Stacking of close-packed layers, with V₂, V₃, V₅ and V₆

An infinite stack of close-packed layers has each layer in position A, B or C, unlike the one below. Let δₖ be 1 if layers i − k and i have the same position, and 0 otherwise. The energy is the sum over i of w = V₂δ₂ + V₃δ₃ + V₅δ₅ + V₆δ₆. Bound the least energy per layer, E₀, over all sequences, for (V₂, V₃, V₅, V₆) = (1, −1, −1, 2), (6, −8, 1, 8) and (−1, −2, 1, 2).

Call a layer h if its two neighbours have the same position, and c otherwise. Then δ₂ = 1 after h, δ₃ = 1 after cc, δ₅ = 1 after ccch, cchh, chhc, hccc or hhcc and δ₆ = 1 after ccccc, cchcc, chcch, chchh, chhhc, hcchc, hchch, hchhh, hhchc, hhhch or hhhhh. A sequence is a walk v → v′ on 16 states, the last four symbols, and w(x) is the cost of appending x. For any function u, u(v′) − u(v) telescopes, so E₀ ≥ min [w + u(v′) − u(v)] over all steps. Any cycle's mean cost is an upper bound, and the best u reaches the minimum mean cycle.

For (1, −1, −1, 2), no step is cheaper than appending c to chcc, so E₀ ≥ −1 − 1 = −2. Let fₖ(v) = min [w + fₖ₋₁(v′)], with f₀ = 0, be the least cost of k steps from v.

v | w(c) | w(h) | f₁ | f₂ | f₃ | f₄
cccc | 1 | 0 | 0 | 0 | −1 | −3
ccch | 0 | 0 | 0 | −1 | −3 | −5
cchc | 1 | 1 | 1 | −1 | −2 | −2
cchh | −1 | 1 | −1 | −3 | −5 | −6
chcc | −2 | 3 | −2 | −3 | −3 | −3
chch | 0 | 3 | 0 | −1 | −3 | −4
chhc | −2 | 1 | −2 | −4 | −5 | −5
chhh | 2 | 1 | 1 | 0 | −2 | −3
hccc | −1 | 0 | −1 | −1 | −1 | −3
hcch | 2 | 0 | 0 | −1 | −3 | −5
hchc | −1 | 3 | −1 | −3 | −4 | −4
hchh | −1 | 3 | −1 | −3 | −5 | −6
hhcc | −2 | 1 | −2 | −3 | −3 | −3
hhch | 2 | 1 | 1 | 0 | −2 | −4
hhhc | −2 | 3 | −2 | −4 | −5 | −5
hhhh | 0 | 3 | 0 | −2 | −4 | −5

Cutting the walk into free pieces of k steps gives E₀ ≥ min fₖ/k = −2, −2, −5/3, −3/2. Karp's algorithm finds the cycle (ccchh) = 5H, which gives E₀ ≤ −1, leaving gaps of 25%, 25%, 17%, 13%. Gaps are relative to the full range of the energy per layer, from the minimum to the maximum mean cycle, 4. Take u = min [fₖ + k] over k = 0 to 4. Then no excess Δ = w + u(v′) − u(v) + 1 is negative:

v | u | Δ(c) | Δ(h)
cccc | 0 | 2 | 0
ccch | −1 | 2 | 0
cchc | 0 | 1 | 2
cchh | −2 | 0 | 4
chcc | −1 | 0 | 4
chch | 0 | 0 | 2
chhc | −2 | 0 | 4
chhh | 0 | 1 | 1
hccc | 0 | 0 | 0
hcch | −1 | 4 | 0
hchc | −1 | 0 | 5
hchh | −2 | 0 | 6
hhcc | −1 | 0 | 2
hhch | 0 | 2 | 0
hhhc | −2 | 0 | 6
hhhh | −1 | 0 | 4

Δ vanishes along cchh → chhc → hhcc → hccc → ccch → cchh, which repeats (ccchh), the polytype 5H with layers ABCAB, so E₀ = (2V₂ + 2V₃ + 5V₅)/5 = −1. Other cycles, such as (cccchh) = 18R, have no excess either. In all, 7 steps on 6 states lie on such cycles. The largest eigenvalue of their adjacency matrix is the root 1.1347 of x⁶ − x − 1, whose logarithm, 0.126, is the residual entropy per layer. Now vary V₅ alone. As E₀ is concave, certificates at the crossings and limits (not shown) prove the whole table.

a ground state | E₀ | range
(ccchh) = 5H | V₅ | V₅ ≤ −1
(cccchh) = 18R | (5V₅ − 1)/6 | −1 ≤ V₅ ≤ 1/23
(cccchch) = 7H | (2V₅ − 1)/7 | 1/23 ≤ V₅ ≤ 4
(c) = 3C | 1 | V₅ ≥ 4

For (6, −8, 1, 8), no step is cheaper than appending c to hccc, so E₀ ≥ −8.

v | w(c) | w(h) | f₁ | f₂ | f₃ | f₄ | f₅
cccc | 0 | 7 | 0 | 0 | 0 | 0 | −8
ccch | 0 | 7 | 0 | 0 | −7 | −15 | −15
cchc | 0 | 6 | 0 | −7 | −15 | −15 | −17
cchh | 1 | 6 | 1 | −6 | −13 | −21 | −21
chcc | −7 | 14 | −7 | −15 | −15 | −15 | −15
chch | 0 | 14 | 0 | −8 | −15 | −23 | −23
chhc | −7 | 6 | −7 | −14 | −22 | −22 | −22
chhh | 8 | 6 | 6 | 1 | −6 | −14 | −16
hccc | −8 | 7 | −8 | −8 | −8 | −8 | −8
hcch | 8 | 7 | 7 | 8 | 1 | −7 | −14
hchc | −8 | 14 | −8 | −15 | −23 | −23 | −23
hchh | 1 | 14 | 1 | −6 | −13 | −21 | −21
hhcc | −7 | 6 | −7 | −15 | −15 | −15 | −15
hhch | 8 | 6 | 6 | 0 | −7 | −15 | −15
hhhc | −7 | 14 | −7 | −14 | −22 | −22 | −22
hhhh | 0 | 14 | 0 | −7 | −14 | −22 | −22

So E₀ ≥ min fₖ/k = −8, −15/2, −23/3, −23/4, −23/5. Karp's algorithm finds the cycle (cccch) = 10H, which gives E₀ ≤ −8/5, leaving gaps of 41%, 38%, 39%, 27%, 19%. Gaps are relative to the full range, 78/5. Take u = min [fₖ + (8/5)k] over k = 0 to 5. Then no excess Δ = w + u(v′) − u(v) + 8/5 is negative:

v | u | Δ(c) | Δ(h)
cccc | 0 | 8/5 | 0
ccch | −43/5 | 0 | 13/5
cchc | −51/5 | 0 | 6/5
cchh | −73/5 | 0 | 71/5
chcc | −59/5 | 0 | 107/5
chch | −83/5 | 0 | 88/5
chhc | −86/5 | 0 | 81/5
chhh | −8 | 2/5 | 0
hccc | −32/5 | 0 | 32/5
hcch | −6 | 27/5 | 0
hchc | −91/5 | 0 | 86/5
hchh | −73/5 | 0 | 111/5
hhcc | −59/5 | 0 | 67/5
hhch | −43/5 | 0 | 8/5
hhhc | −86/5 | 0 | 121/5
hhhh | −78/5 | 0 | 78/5

Δ vanishes along ccch → cchc → chcc → hccc → cccc → ccch, which repeats (cccch), the polytype 10H with layers ABCABCBACB, so E₀ = (V₂ + 3V₃ + 2V₅ + V₆)/5 = −8/5. No other cycle ties. A cheapest fault, …(cccch) chcccch (cccch)…, pays 6/5 on cchc → chch. Now vary V₃ alone.

a ground state | E₀ | range
(c) = 3C | 8 + V₃ | V₃ ≤ −12
(cccch) = 10H | (16 + 3V₃)/5 | −12 ≤ V₃ ≤ −7
(cccchch) = 7H | (14 + 3V₃)/7 | −7 ≤ V₃ ≤ 7/2
(ccchch) = 18R | (7 + V₃)/3 | 7/2 ≤ V₃ ≤ 6
(chh) = 9R | 13/3 | V₃ ≥ 6

For (−1, −2, 1, 2), no step is cheaper than appending c to hccc, so E₀ ≥ −2.

v | w(c) | w(h) | f₁ | f₂ | f₃ | f₄ | f₅ | f₆
cccc | 0 | 0 | 0 | 0 | −1 | −2 | −3 | −4
ccch | 0 | 0 | 0 | −1 | −2 | −3 | −4 | −6
cchc | 0 | −1 | −1 | −1 | −3 | −4 | −6 | −6
cchh | 1 | −1 | −1 | −2 | −2 | −3 | −4 | −6
chcc | −1 | 1 | −1 | −3 | −3 | −3 | −4 | −5
chch | 0 | 1 | 0 | −2 | −3 | −5 | −5 | −5
chhc | −1 | −1 | −1 | −2 | −4 | −4 | −4 | −5
chhh | 2 | −1 | −1 | −1 | −2 | −3 | −5 | −5
hccc | −2 | 0 | −2 | −2 | −2 | −3 | −4 | −5
hcch | 2 | 0 | 0 | −1 | −2 | −2 | −3 | −4
hchc | −2 | 1 | −2 | −3 | −5 | −5 | −5 | −6
hchh | 1 | 1 | 1 | 0 | −1 | −3 | −3 | −4
hhcc | −1 | −1 | −1 | −3 | −3 | −3 | −4 | −5
hhch | 2 | −1 | −1 | 0 | −1 | −3 | −4 | −4
hhhc | −1 | 1 | −1 | −2 | −4 | −4 | −4 | −5
hhhh | 0 | 1 | 0 | −1 | −2 | −4 | −4 | −4

So E₀ ≥ min fₖ/k = −2, −3/2, −5/3, −5/4, −6/5, −1. Karp's algorithm finds the cycle (cccchch) = 7H, which gives E₀ ≤ −6/7, leaving gaps of 52%, 29%, 37%, 18%, 16%, 6.5%. Gaps are relative to the full range, 46/21. Take u = min [fₖ + (6/7)k] over k = 0 to 6. Then no excess Δ = w + u(v′) − u(v) + 6/7 is negative:

v | u | Δ(c) | Δ(h)
cccc | 0 | 6/7 | 0
ccch | −6/7 | 0 | 6/7
cchc | −12/7 | 9/7 | 0
cchh | −6/7 | 9/7 | 0
chcc | −9/7 | 0 | 22/7
chch | −11/7 | 0 | 24/7
chhc | −10/7 | 0 | 8/7
chhh | −5/7 | 15/7 | 0
hccc | −8/7 | 0 | 8/7
hcch | 0 | 8/7 | 0
hchc | −17/7 | 0 | 19/7
hchh | 0 | 3/7 | 8/7
hhcc | −9/7 | 0 | 8/7
hhch | −1/7 | 4/7 | 0
hhhc | −10/7 | 0 | 22/7
hhhh | −4/7 | 0 | 13/7

Δ vanishes along chch → hchc → chcc → hccc → cccc → ccch → cchc → chch, which repeats (cccchch), the polytype 7H with layers ABCABCB, so E₀ = (2V₂ + 3V₃ + 2V₅)/7 = −6/7. No other cycle ties. A cheapest fault, …(cccchch) ccccchch (cccchch)…, pays 6/7 on cccc → cccc. Now vary V₅ alone.

a ground state | E₀ | range
(ccchh) = 5H | (5V₅ − 6)/5 | V₅ ≤ −4/5
(cccchh) = 18R | (5V₅ − 8)/6 | −4/5 ≤ V₅ ≤ 1/4
(cccchhhh) = 24R | (2V₅ − 5)/4 | 1/4 ≤ V₅ ≤ 1/2
(cccchch) = 7H | (2V₅ − 8)/7 | 1/2 ≤ V₅ ≤ 4
(c) = 3C | 0 | V₅ ≥ 4